Two spin-½ fermions in a harmonic trap with a dimple, in one dimension

Two spin-½ fermions (ħ = m = 1) move in the continuum on the whole line, in the potential v(x) = 0.25x² − exp(−x²). They have the softened dipolar repulsion w(r) = 0.5/(r² + 0.5625)^(3/2). E is the lowest singlet, and E′ the lowest triplet.

Bounds, including those on v, orbital energies and Onsager's cost, are rounded outwards (lower ones down, upper ones up). Gaps come from the printed numbers.

Cutting the line at ±5 with Neumann conditions can only lower E, and v ≥ 6.249 outside. With one or two particles out there, their repulsion dropped and the rest bounded as below, the energy is at least −0.339 + 6.249 = 5.910 or 2 × 6.249 = 12.498. So a lower bound for |x| < 5 holds on the whole line, up to 5.910.

Inside the cuts, orbitals 1 to 5 have energies of at least −0.339, 0.759, 1.561, 2.295, 3.024. Dropping w gives E ≥ −2 × 0.339 = −0.678.

Onsager: w is positive definite, so the two particles with countercharges 0.8 and 0.8 at −0.5 and 0.5 have energy ≥ 0, self-terms included. In place of their repulsion, v gains 0.8w(|x + 0.5|) + 0.8w(|x − 0.5|), at a cost of ½(2 + 0.8² + 0.8²)w(0) + 0.64w(1) ≤ 2.108. The new levels inside the cuts give E ≥ 2 × 0.599 − 2.108 = −0.910, worse than dropping w.

A preliminary trial state gives E ≤ −0.14. Bazley's inequality w ≥ P[P(w + c)⁻¹P]⁻¹P − c holds for any projection P and shift c > 0. If P keeps the orbital products with energy under the cutoff −0.14 + c, all others stay at or above −0.14, and a finite matrix gives the bound. For the orbitals (1,1) alone, ⟨w⟩ ≈ 0.580 would become 1/0.6722 − 1 ≈ 0.488 at c = 1. The cutoff 0.86 keeps (1,1) and (1,2), where 1/(w + 1) ≈ [[0.672, 0], [0, 0.704]]. From unrounded entries and orbital energies, H becomes [[−0.1885, 0], [0, 0.8413]], which gives −0.189. The best trial state's main configurations in the first eight orbitals have these uncertified weights.
orbitals | energy | in that matrix's lowest state | in the best trial state
(1,1) | −2 × 0.339 = −0.678 | 1.0000 | 0.9764
(1,3) | −0.339 + 1.561 = 1.222 | left out | 0.0129
(2,2) | 2 × 0.759 = 1.518 | left out | 0.0078
(2,4) | 0.759 + 2.295 = 3.054 | left out | 0.0010
(1,5) | −0.339 + 3.024 = 2.685 | left out | 0.0006
(3,3) | 2 × 1.561 = 3.122 | left out | 0.0004
all others | – | under 0.0005 | 0.0009

Rayleigh–Ritz with walls at ±5 gives upper bounds, and gaps are relative to w's effect, 0.531.
c | cutoff | Neumann states | lower | upper | gap
1 | 0.86 | 2 | −0.189 | −0.095 | 18%
3 | 2.86 | 7 | −0.153 | −0.136 | 3.2%
5 | 4.86 | 17 | −0.1485 | −0.1441 | 0.83%
10 | 9.86 | 54 | −0.14697 | −0.14618 | 0.15%
30 | 29.86 | 227 | −0.146740 | −0.146726 | 0.0026%
So −0.146740 ≤ E ≤ −0.146726. The trial state has ⟨w⟩ ≈ 0.475 and largest natural occupations 1.979, 0.018, 0.002, under 0.001.

The same method encloses the other state.
state | bound without w (inside the cuts) | main orbitals and weight | lower | upper | minus E
lowest triplet | 0.420 | (1,2), over 99% | 0.582558 | 0.582570 | [0.729284, 0.729310]

Other repulsions give:
w | E | E′ − E
0.05/(r² + 0.5625)^(3/2) | [−0.61860, −0.61859] | [1.05726, 1.05728]
0.125/(r² + 0.5625)^(3/2) | [−0.53407, −0.53406] | [0.99789, 0.99791]
0.25/(r² + 0.5625)^(3/2) | [−0.39825, −0.39823] | [0.90292, 0.90295]
0.75/(r² + 0.5625)^(3/2) | [0.07637, 0.07640] | [0.57919, 0.57925]